Ising triangular tube, with J₁, J₂, J₃, J₄, J₅ and h

Each cell of an infinite triangular tube has spins a, b and c, each ±1. A prime marks a spin of the previous cell. The energy is the sum over cells of w = J₁(ab + bc + ac) + J₂(aa′ + bb′ + cc′) + J₃(ab′ + bc′ + ca′) + J₄(ba′ + cb′ + ac′) + J₅abc − h(a + b + c). Bound the least energy per cell, E₀, over all sequences, for (J₁, J₂, J₃, J₄, J₅, h) = (1, 2, 2, −1, 1, 8), (2, 3, 1, 1, 2, 2) and (4, 9, 2, −6, −7, 2).

A sequence is a walk v → v′ on 8 states, the last cell, and w(x) is the cost of appending x. For any function u, u(v′) − u(v) telescopes, so E₀ ≥ min [w + u(v′) − u(v)] over all steps. Any cycle's mean cost is an upper bound, and the best u reaches the minimum mean cycle.

For (1, 2, 2, −1, 1, 8), no step is cheaper than appending +++ to −−−, so E₀ ≥ 3 − 6 − 6 + 3 + 1 − 24 = −29. Let fₖ(v) = min [w + fₖ₋₁(v′)], with f₀ = 0, be the least cost of k steps from v.

v | w(+++) | w(++−) | w(+−+) | w(+−−) | w(−++) | w(−+−) | w(−−+) | w(−−−) | f₁ | f₂ | f₃ | f₄
+++ | −11 | −7 | −7 | 5 | −7 | 5 | 5 | 17 | −11 | −24 | −41 | −58
++− | −17 | −5 | −5 | 15 | −17 | 3 | 3 | 23 | −17 | −34 | −51 | −68
+−+ | −17 | −17 | −5 | 3 | −5 | 3 | 15 | 23 | −17 | −34 | −51 | −68
+−− | −23 | −15 | −3 | 13 | −15 | 1 | 13 | 29 | −23 | −34 | −49 | −66
−++ | −17 | −5 | −17 | 3 | −5 | 15 | 3 | 23 | −17 | −34 | −51 | −68
−+− | −23 | −3 | −15 | 13 | −15 | 13 | 1 | 29 | −23 | −34 | −49 | −66
−−+ | −23 | −15 | −15 | 1 | −3 | 13 | 13 | 29 | −23 | −34 | −49 | −66
−−− | −29 | −13 | −13 | 11 | −13 | 11 | 11 | 35 | −29 | −40 | −53 | −70

Cutting the walk into free pieces of k steps gives E₀ ≥ min fₖ/k = −29, −20, −53/3, −35/2. Karp's algorithm finds the cycle (++− −++ +−+), which gives E₀ ≤ −17, leaving gaps of 23%, 5.8%, 1.3%, 0.96%. Gaps are relative to the full range of the energy per cell, from the minimum to the maximum mean cycle, 52. Take u = min [fₖ + 17k] over k = 0 to 4. Then no excess Δ = w + u(v′) − u(v) + 17 is negative:

v | u | Δ(+++) | Δ(++−) | Δ(+−+) | Δ(+−−) | Δ(−++) | Δ(−+−) | Δ(−−+) | Δ(−−−)
+++ | 0 | 6 | 10 | 10 | 16 | 10 | 16 | 16 | 22
++− | 0 | 0 | 12 | 12 | 26 | 0 | 14 | 14 | 28
+−+ | 0 | 0 | 0 | 12 | 14 | 12 | 14 | 26 | 28
+−− | −6 | 0 | 8 | 20 | 30 | 8 | 18 | 30 | 40
−++ | 0 | 0 | 12 | 0 | 14 | 12 | 26 | 14 | 28
−+− | −6 | 0 | 20 | 8 | 30 | 8 | 30 | 18 | 40
−−+ | −6 | 0 | 8 | 8 | 18 | 20 | 30 | 30 | 40
−−− | −12 | 0 | 16 | 16 | 34 | 16 | 34 | 34 | 52

Δ vanishes along +−+ → ++− → −++ → +−+, which repeats (++− −++ +−+), so E₀ = 3J₄ − J₁ − J₂ − J₃ − J₅ − h = −17. No other cycle ties. A cheapest fault, …(++− −++ +−+) +++ +−+ (++− −++ +−+)…, pays 10 on +++ → +−+. Now vary J₂ alone. As E₀ is concave, certificates at the crossings and limits (not shown) prove the whole table.

a ground state | E₀ | range
(+++) | 3J₂ − 17 | J₂ ≤ 1/2
(++− −++ +−+) | −15 − J₂ | 1/2 ≤ J₂ ≤ 15/2
(+++ −−−) | −3J₂ | J₂ ≥ 15/2

For (2, 3, 1, 1, 2, 2), no step is cheaper than appending −++ to +−−, so E₀ ≥ −2 − 9 + 1 + 1 − 2 − 2 = −13.

v | w(+++) | w(++−) | w(+−+) | w(+−−) | w(−++) | w(−+−) | w(−−+) | w(−−−) | f₁ | f₂ | f₃ | f₄
+++ | 17 | −1 | −1 | −3 | −1 | −3 | −3 | −5 | −5 | −18 | −23 | −36
++− | 7 | 1 | −7 | 3 | −7 | 3 | −5 | 5 | −7 | −18 | −25 | −36
+−+ | 7 | −7 | 1 | 3 | −7 | −5 | 3 | 5 | −7 | −18 | −25 | −36
+−− | −3 | −5 | −5 | 9 | −13 | 1 | 1 | 15 | −13 | −20 | −31 | −38
−++ | 7 | −7 | −7 | −5 | 1 | 3 | 3 | 5 | −7 | −18 | −25 | −36
−+− | −3 | −5 | −13 | 1 | −5 | 9 | 1 | 15 | −13 | −20 | −31 | −38
−−+ | −3 | −13 | −5 | 1 | −5 | 1 | 9 | 15 | −13 | −20 | −31 | −38
−−− | −13 | −11 | −11 | 7 | −11 | 7 | 7 | 25 | −13 | −18 | −31 | −36

So E₀ ≥ min fₖ/k = −13, −10, −31/3, −19/2. Karp's algorithm finds the cycle (+++ −−−), which gives E₀ ≤ −9, leaving gaps of 12%, 2.9%, 3.9%, 1.5%. Gaps are relative to the full range, 34. Take u = min [fₖ + 9k] over k = 0 to 4. Then no excess Δ = w + u(v′) − u(v) + 9 is negative:

v | u | Δ(+++) | Δ(++−) | Δ(+−+) | Δ(+−−) | Δ(−++) | Δ(−+−) | Δ(−−+) | Δ(−−−)
+++ | 0 | 26 | 8 | 8 | 2 | 8 | 2 | 2 | 0
++− | 0 | 16 | 10 | 2 | 8 | 2 | 8 | 0 | 10
+−+ | 0 | 16 | 2 | 10 | 8 | 2 | 0 | 8 | 10
+−− | −4 | 10 | 8 | 8 | 18 | 0 | 10 | 10 | 24
−++ | 0 | 16 | 2 | 2 | 0 | 10 | 8 | 8 | 10
−+− | −4 | 10 | 8 | 0 | 10 | 8 | 18 | 10 | 24
−−+ | −4 | 10 | 0 | 8 | 10 | 8 | 10 | 18 | 24
−−− | −4 | 0 | 2 | 2 | 16 | 2 | 16 | 16 | 34

Δ vanishes along −−− → +++ → −−−, which repeats (+++ −−−), so E₀ = 3J₁ − 3J₂ − 3J₃ − 3J₄ = −9. The only other such cycles, (++− −−+), (+−+ −+−) and (+−− −++), share no state with it or each other, so there is no residual entropy. Now vary h ≥ 0 alone.

a ground state | E₀ | range
(+++ −−−) | −9 | 0 ≤ h ≤ 4
(++− +−+) | −5 − h | 4 ≤ h ≤ 12
(+++ ++−) | 7 − 2h | 12 ≤ h ≤ 16
(+++) | 23 − 3h | h ≥ 16

For (4, 9, 2, −6, −7, 2), no step is cheaper than appending −−+ to ++−, so E₀ ≥ −4 − 27 + 2 − 6 − 7 + 2 = −40.

v | w(+++) | w(++−) | w(+−+) | w(+−−) | w(−++) | w(−+−) | w(−−+) | w(−−−) | f₁ | f₂ | f₃ | f₄
+++ | 14 | 6 | 6 | −14 | 6 | −14 | −14 | 10 | −14 | −52 | −90 | −128
++− | 4 | 32 | 4 | 20 | −28 | −12 | −40 | 20 | −40 | −78 | −116 | −154
+−+ | 4 | −28 | 32 | −12 | 4 | −40 | 20 | 20 | −40 | −78 | −116 | −154
+−− | −6 | −2 | 30 | 22 | −30 | −38 | −6 | 30 | −38 | −76 | −114 | −152
−++ | 4 | 4 | −28 | −40 | 32 | 20 | −12 | 20 | −40 | −78 | −116 | −154
−+− | −6 | 30 | −30 | −6 | −2 | 22 | −38 | 30 | −38 | −76 | −114 | −152
−−+ | −6 | −30 | −2 | −38 | 30 | −6 | 22 | 30 | −38 | −76 | −114 | −152
−−− | −16 | −4 | −4 | −4 | −4 | −4 | −4 | 40 | −16 | −44 | −82 | −120

So E₀ ≥ min fₖ/k = −40, −39, −116/3, −77/2. Karp's algorithm finds the cycle (+−− −+− −−+), which gives E₀ ≤ −38, leaving gaps of 2.6%, 1.3%, 0.85%, 0.64%. Gaps are relative to the full range, 78. Take u = min [fₖ + 38k] over k = 0 to 4. Then no excess Δ = w + u(v′) − u(v) + 38 is negative:

v | u | Δ(+++) | Δ(++−) | Δ(+−+) | Δ(+−−) | Δ(−++) | Δ(−+−) | Δ(−−+) | Δ(−−−)
+++ | 0 | 52 | 42 | 42 | 24 | 42 | 24 | 24 | 48
++− | −2 | 44 | 70 | 42 | 60 | 10 | 28 | 0 | 60
+−+ | −2 | 44 | 10 | 70 | 28 | 42 | 0 | 60 | 60
+−− | 0 | 32 | 34 | 66 | 60 | 6 | 0 | 32 | 68
−++ | −2 | 44 | 42 | 10 | 0 | 70 | 60 | 28 | 60
−+− | 0 | 32 | 66 | 6 | 32 | 34 | 60 | 0 | 68
−−+ | 0 | 32 | 6 | 34 | 0 | 66 | 32 | 60 | 68
−−− | 0 | 22 | 32 | 32 | 34 | 32 | 34 | 34 | 78

Δ vanishes along −−+ → +−− → −+− → −−+, which repeats (+−− −+− −−+), so E₀ = 3J₄ + J₅ + h − J₁ − J₂ − J₃ = −38. No other cycle ties. A cheapest fault, …(+−− −+− −−+) ++− −−+ (+−− −+− −−+)…, pays 6 on −−+ → ++−. Now vary h ≥ 0 alone.

a ground state | E₀ | range
(+−− −+− −−+) | h − 40 | 0 ≤ h ≤ 5
(++− −−+) | −35 | 5 ≤ h ≤ 9
(++− −++ +−+) | −26 − h | 9 ≤ h ≤ 23
(+++) | 20 − 3h | h ≥ 23